Borromean windows of AABC and its parts, in Gaussian wells

Particles move in the three-dimensional continuum at zero total momentum, with H = Σkᵢpᵢ² + gΣxᵢⱼ v(rᵢⱼ), p = −i∇ and v(r) = −exp(−r²). Here k = ħ²/2m is 1/2 for A, 1 for B and 1/4 for C, and x is 0.67 for AA, 1 for AB, 0.5 for AC and 0.42 for BC. Like particles are bosons. For AAB, AAC, ABC and AABC, numbered as written, bound the critical g above which H has negative spectrum. Which can be bound while none of their parts is?

Bounds are rounded outwards (lower ones down, upper ones up), which can only narrow a proved window. The table's ratios come from the printed bounds, and are also rounded outwards.

Counting nodes at zero energy shows that p² + gv first binds at g₀ ∈ [2.684, 2.6841]. So a pair binds at g₀(kᵢ + kⱼ)/x, which is in [4.005, 4.007] for AA, [4.026, 4.027] for AB, [4.026, 4.027] for AC and [7.988, 7.989] for BC.
If the kinetic energy T is at least Σaᵢⱼpᵢⱼ², with each pᵢⱼ conjugate to rᵢⱼ, then H ≥ 0 for g ≤ g₀ min(a/x). The naive shares (kᵢ + kⱼ)/(number of bodies − 1) drop each pair's overall motion, and Hall and Post's (kᵢ + kⱼ)(mᵢ + mⱼ)/Σm do not. Better still, take a simplex with squared edges Dᵢⱼ, put (Dⱼₗ − Dᵢₗ)/2Dᵢⱼ of each spectator's pₗ into pᵢⱼ, match T whenever pᵢ = −pⱼ and the rest vanish, and tune D until a is nearly proportional to x. Shares and their equations are exact rationals, used unrounded, and decimals of a/x are rounded down. In the other direction, a trial state has negative energy above g = ⟨T⟩/⟨−Σxv⟩.

AAB. For AA and AB, the naive a/x = (0.7462, 3/4) gives 2.002, and Hall and Post's (1.194, 9/10) gives 2.415. Edges D₁₂ = 14 and D₁₃ = 17 give p₁₂ = (p₁ − p₂)/2 and p₁₃ = (p₁ − p₃)/2 + (3/34)p₂. Matching needs
a₁₂ + (98/289) a₁₃ = 1
(1/4) a₁₂ + (389/289) a₁₃ = 3/2
so T = (484/729) p₁₂² + (1445/1458) (p₁₃² + p₂₃²). Now a/x ≥ (0.9909, 0.9910), and nothing binds up to 2.659. A Gaussian with ⟨r²⟩ ≈ (2.67, 3.14) has ⟨T⟩ ≤ 1.979 and ⟨Σxv⟩ ≤ −0.5115, so its energy is negative from g = 3.870.

AAC. For AA and AC, the naive a/x = (0.7462, 3/4) gives 2.002, and Hall and Post's (0.7462, 9/8) gives 2.002. Edges D₁₂ = 29 and D₁₃ = 25 give p₁₂ = (p₁ − p₂)/2 and p₁₃ = (p₁ − p₃)/2 − (2/25)p₂. Matching needs
a₁₂ + 0.6728 a₁₃ = 1
(1/4) a₁₂ + 1.1764 a₁₃ = 0.75
so T ≈ 0.6663 p₁₂² + 0.4959 (p₁₃² + p₂₃²). Now a/x ≥ (0.9945, 0.9918), and nothing binds up to 2.661. A Gaussian with ⟨r²⟩ ≈ (3.26, 2.86) has ⟨T⟩ ≤ 1.241 and ⟨Σxv⟩ ≤ −0.3203, so its energy is negative from g = 3.875.

ABC. For AB, AC and BC, the naive a/x = (3/4, 3/4, 1.488) gives 2.013, and Hall and Post's (9/14, 9/7, 2.125) gives only 1.725. Edges D₁₂ = 42, D₁₃ = 28 and D₂₃ = 45 give p₁₂ = (p₁ − p₂)/2 + (17/84)p₃, p₁₃ = (p₁ − p₃)/2 + (3/56)p₂ and p₂₃ = (p₂ − p₃)/2 − (7/45)p₁. Matching needs
a₁₂ + 0.1993 a₁₃ + 0.4298 a₂₃ ≈ 1.5
0.0886 a₁₂ + a₁₃ + 0.1186 a₂₃ ≈ 0.75
0.4933 a₁₂ + 0.3064 a₁₃ + a₂₃ ≈ 1.25
so T ≈ 1.171 p₁₂² + 0.5879 p₁₃² + 0.4919 p₂₃². Now a/x ≥ (1.171, 1.175, 1.171), and nothing binds up to 3.142. A Gaussian with ⟨r²⟩ ≈ (3.23, 2.45, 3.58) has ⟨T⟩ ≤ 1.668 and ⟨Σxv⟩ ≤ −0.3630, so its energy is negative from g = 4.596.

AABC. For AA, AB, AC and BC, the naive a/x = (0.4975, 1/2, 1/2, 0.9920) gives 1.335, and Hall and Post's (0.6633, 1/2, 1, 1.653) gives 1.342. Edges D₁₂ = 75, D₁₃ = 101, D₁₄ = 69 and D₃₄ = 102 give p₁₂ = (p₁ − p₂)/2, p₁₃ = (p₁ − p₃)/2 + (13/101)p₂ + (33/202)p₄, p₁₄ = (p₁ − p₄)/2 − (1/23)p₂ + (1/138)p₃ and p₃₄ = (p₃ − p₄)/2 − (8/51)(p₁ + p₂). Matching needs
a₁₂ + 0.2757 a₁₃ + 0.5907 a₁₄ ≈ 1
(1/4) a₁₂ + 1.3953 a₁₃ + 0.2454 a₁₄ + 0.4315 a₃₄ ≈ 1.5
(1/4) a₁₂ + 0.1145 a₁₃ + 1.2084 a₁₄ + 0.1177 a₃₄ ≈ 0.75
0.8801 a₁₃ + 0.5146 a₁₄ + a₃₄ ≈ 1.25
so T ≈ 0.5426 p₁₂² + 0.8032 (p₁₃² + p₂₃²) + 0.3994 (p₁₄² + p₂₄²) + 0.3376 p₃₄². Now a/x ≥ (0.8098, 0.8032, 0.7987, 0.8037), and nothing binds up to 2.143. A Gaussian with ⟨r²⟩ ≈ (2.71, 3.41, 2.54, 3.51) has ⟨T⟩ ≤ 2.435 and ⟨Σxv⟩ ≤ −0.7746, so its energy is negative from g = 3.144.

Sums of correlated Gaussians (their number and time in brackets) give upper bounds. The last column is the critical g relative to the g at which one of the cluster's pairs first binds, so it is at most 1.
cluster | critical g ≥ | ≤, small basis | ≤, large basis | ratio
AAB | 2.659 | 3.185 (8, 0.2 s) | 3.170 (32, 1.5 s) | [0.663, 0.792]
AAC | 2.661 | 3.190 (8, 0.2 s) | 3.176 (32, 1.4 s) | [0.664, 0.794]
ABC | 3.142 | 3.734 (8, 0.2 s) | 3.682 (32, 0.9 s) | [0.780, 0.915]
AABC | 2.143 | 2.728 (10, 0.3 s) | 2.710 (48, 5.9 s) | [0.534, 0.677]
AAB is bound with no bound part for 3.170 < g ≤ 4.005. AAC is bound with no bound part for 3.176 < g ≤ 4.005. ABC is bound with no bound part for 3.682 < g ≤ 4.026. AABC has negative spectrum before any pair does, but AAB is only excluded up to 2.659, so which of them binds first is undecided.